Certifying the spin gap of an 11-site piece of the triangular lattice in the attractive Hubbard model

The sites, with one orbital each, lie on a triangular grid:

   1   2
 3   4   5   6   7
           8       9
            10  11

The 15 nearest-neighbour bonds are 1–2, 3–4–5–6–7, 10–11, 1–3, 1–4, 2–4, 2–5, 5–8, 6–8, 7–9, 8–10 and 9–11. The Hamiltonian is H = −t Σ hᵢⱼ + U Σ nᵢ↑nᵢ↓, where hᵢⱼ = Σσ (c†ᵢσ cⱼσ + h.c.) hops along a bond. Here t = 1 and U = −2, so energies are in units of t.

For 11 electrons in this finite lattice model, E(S) is the lowest energy with total spin S. Which spin lies lowest, and by how much?

Bounds are rounded outwards (lower ones down, upper ones up). Gaps and percentages come from the rounded numbers.

The one-electron levels are −3.1356, −2.1901, −1.3856, −1, −0.2758, 0.5106, 1 (twice), 1.5482, 1.9283 and 2, so 11 free electrons leave an open shell, with one in the orbital at 0.5106. Site by site, the frontier orbital is (0.47, 0.40, −0.34, −0.30, −0.38, 0.05, 0.31, 0.05, −0.20, 0.31, −0.20) at 0.5106. The table has the first four of the six possible spins.

S | multiplets | free electrons | E(S) ≤ (Lanczos vector)
1/2 | 104,544 | −15.46 | −21.660
3/2 | 81,675 | −14.19 | −19.859
5/2 | 24,200 | −12.19 | −16.897
7/2 | 2,904 | −9.25 | −12.698

The trial states suggest Δ = E(3/2) − E(1/2) ≈ 1.801, but a positive lower bound on Δ needs a lower bound on E(3/2) above −21.660. We minimize ⟨H⟩ over moments for which ⟨A†B⟩ is a positive semidefinite matrix, and verify the dual solution in interval arithmetic. The sector enters as ⟨A†Z⟩ = 0 for Z = Σnᵢ − 11 and the total Sᶻ − S and S⁺, which annihilate a multiplet's top state. Moments are averaged over the symmetry (6↔8, 7↔10, 9↔11). Rung 0 draws A and B from 1, cᵢσ, nᵢ, nᵢ↑nᵢ↓, cᵢ↑cᵢ↓ and the spins Sᵢ, and each later rung adds a family, all together with adjoints, spin-rotated images and i ↔ j.

rung | added | moments | seconds | E(1/2) ≥ | E(3/2) ≥ | Δ ≥ | Δ ≤
0 | – | 457 and 457 | 0.2 | −25.464 | −22.188 | −0.528 | 5.605
1 | nᵢ↓cᵢ↑ on the 11 sites | 655 and 655 | 0.5 | −22.253 | −20.443 | 1.217 | 2.394
2 | c†ⱼ↓cᵢ↑cᵢ↓ on the 15 bonds | 1704 and 1704 | 3.8 | −22.135 | −20.281 | 1.379 | 2.276
3 | nᵢcⱼ↑ on the 15 bonds | 3365 and 3365 | 23 | −21.867 | −20.052 | 1.608 | 2.008

Rung 1 is the first to prove Δ > 0, and the last bracket is 22% as wide as the expected gap. For the other spins, rung 0 without the condition on S⁺ gives E(S) ≥ −18.188 for all S ≥ 5/2. So the ground state is a doublet, and these bounds put every other spin at least 1.608 higher. The differences of each rung's two lower bounds, 1.810, 1.854 and 1.815 from rung 1 on, are only estimates. At rung 2, a rotation-invariant mixture with only ⟨S²⟩ ≥ 15/4 has 875 moments and gives E(3/2) ≥ −22.453, a loss of 2.172. Keeping Sᶻ = 3/2 but dropping the condition on S⁺ gives −20.281, with no loss at these digits.

Some uncertified moments at rung 3, beside the symmetry-averaged trial states', are:

moment | S = 1/2, optimum | S = 1/2, trial | S = 3/2, optimum | S = 3/2, trial
⟨Sᶻ₁⟩ | 0.060 | 0.062 | 0.145 | 0.105
⟨Sᶻ₂⟩ | 0.057 | 0.055 | 0.186 | 0.193
⟨Sᶻ₃⟩ | 0.046 | 0.041 | 0.204 | 0.214
⟨Sᶻ₄⟩ | 0.027 | 0.023 | 0.089 | 0.053
⟨Sᶻ₅⟩ | 0.065 | 0.077 | 0.122 | 0.126
⟨Sᶻ₆⟩ | 0.025 | 0.017 | 0.123 | 0.140
⟨Sᶻ₇⟩ | 0.057 | 0.066 | 0.119 | 0.108
⟨Sᶻ₉⟩ | 0.039 | 0.038 | 0.134 | 0.157
⟨h₁₂⟩ | 0.802 | 0.818 | 0.941 | 0.930
⟨h₁₃⟩ | 1.071 | 1.069 | 0.899 | 0.908
⟨h₁₄⟩ | 0.897 | 0.890 | 0.751 | 0.914
⟨h₂₄⟩ | 0.898 | 0.901 | 0.777 | 0.819
⟨h₂₅⟩ | 0.913 | 0.903 | 0.735 | 0.696
⟨h₃₄⟩ | 0.882 | 0.893 | 0.990 | 0.976
⟨h₄₅⟩ | 0.744 | 0.731 | 0.796 | 0.731
⟨h₅₆⟩ | 0.829 | 0.847 | 0.868 | 0.916
electrons per orbital at −0.2758 | 1.855 | 1.925 | 1.073 | 1.009
electrons per orbital at 0.5106 | 0.921 | 0.948 | 0.973 | 0.953
electrons per orbital at 1.0000 | 0.138 | 0.077 | 0.534 | 0.540
electrons per orbital at 1.5482 | 0.059 | 0.057 | 0.036 | 0.025
electrons per orbital at 1.9283 | 0.027 | 0.028 | 0.026 | 0.023

For other values of U the first rungs give these lower bounds on Δ.

U | E(1/2) ≤ | E(3/2) ≤ | difference | rung 1 | rung 2
−8 | −46.421 | −40.790 | 5.631 | 3.570 | 4.162
1 | −12.865 | −11.772 | 1.093 | 0.816 | 0.874
2 | −10.612 | −9.654 | 0.958 | 0.199 | 0.304
4 | −7.202 | −6.549 | 0.653 | −0.800 | −0.665
8 | −4.001 | −3.688 | 0.313 | −1.240 | −1.126
16 | −2.106 | −1.928 | 0.178 | −0.808 | −0.757